A Delsarte–Yudin test of an eigenspace embedding of the Grassmann graph of 2-dimensional subspaces of GF(2)⁵ as a ground state of −ln r on S²⁹

N = 155 classical particles lie on the unit sphere in ℝ³⁰, and r is the chord between two. The energy E sums −ln r over all 11935 pairs, and E₀ is its minimum. The candidate is the vertices of the Grassmann graph of 2-dimensional subspaces of GF(2)⁵, which is distance-regular with intersection array {42, 24; 1, 9}, projected on the eigenspace 11 of its adjacency matrix and normalized.

Bounds are rounded outwards (lower ones down, upper ones up). Unlike other decimals, differences from a bound (also as percentages) use its printed value.

A vertex has 42, 112 others at graph distances 1, 2. The eigenvalue equation for the inner products t_i at distance i reads 42t₁ = 11, 1 + 17t₁ + 24t₂ = 11t₁, so they are 11/42, −3/28. Their squares sum to 31/6 over all vertices, which confirms the dimension 155/(31/6) = 30.

With t = x·y = 1 − r²/2, a pair has f(t) = −½ ln(2 − 2t). The zonal polynomials of S²⁹ are P₁ = t, P₂ = (30t² − 1)/29, P₃ = (32t³ − 3t)/29, P₄ = (1088t⁴ − 192t² + 3)/899, … Decimals are calculated from unrounded values, and then rounded.
t | partners n | f | P₂ | P₃ | P₄
−3/28 | 112 | −0.397465 | −257/11368 | 387/39788 | 291/278516
11/42 | 42 | −0.194732 | 311/8526 | −3905/537138 | −0.0056183
So E/N = ½ Σ n f = −26.3474. The candidate's structure factors S_k = 1 + Σ n P_k are S₁ = 0, S₂ = 0, S₃ = 22816/12789, S₄ = 236623/268569, so it's a 2-design. Any configuration's S_k are sums of squares, and for h = Σ c_k P_k,
2E/N = 155c₀ − h(1) + Σ n (f − h) + Σ_(k≥1) c_k S_k.
A bound needs h ≤ f and c₁, c₂, … ≥ 0.

Interpolating f at its own −3/28, −3/28, 11/42, 11/42 gives Newton coefficients −0.397465, 0.451613, 0.264808, 0.22286, and h = −0.338235 + 0.519302 P₁ + 0.245723 P₂ + 0.201966 P₃. It proves E₀/N ≥ −26.528, and misses the candidate by (c₃S₃)/2 ≈ 0.18.

In an ideal 3-design, the 154 partners would have Σt = −1, Σt² = 25/6, Σt³ = −1. Gauss quadrature puts them at the roots of 744t² + 174t − 19, that is at −0.315, 0.0811, with weights 34.05, 119.95. Let h touch f nearby. The divided differences of f at −1/3, −1/3, 0, 0 are
order 0: −0.490415, −0.490415, −0.346574, −0.346574
order 1: 0.375, 0.431523, 0.5
order 2: 0.169569, 0.205431
order 3: 0.107584
Newton's products expand as
t + 1/3 = 1/3 + P₁
(t + 1/3)² = 13/90 + (2/3) P₁ + (29/30) P₂
(t + 1/3)²t = 1/45 + (59/288) P₁ + (29/45) P₂ + (29/32) P₃
So h = −0.338531 + 0.510086 P₁ + 0.233249 P₂ + 0.097498 P₃. The slack f − h = (t + 1/3)²t² f⁽⁴⁾(ξ)/24 is nonnegative, like every derivative of f. Hence E₀/N ≥ (155c₀ − h(1))/2 ≈ (155 × (−0.338531) − 0.502302)/2, and
−26.488 ≤ E₀/N ≤ −26.347.

These bounds differ by 0.141, which is 42% of the 0.336 saved over random positions. Of the slack, 1.7% comes from t = −3/28, 36.1% from t = 11/42 and 62.2% from S₃.

Lower degrees give −26.94 (degree 1, contacts at −0.006) and −26.62 (degree 2, contacts at −1, 0.021).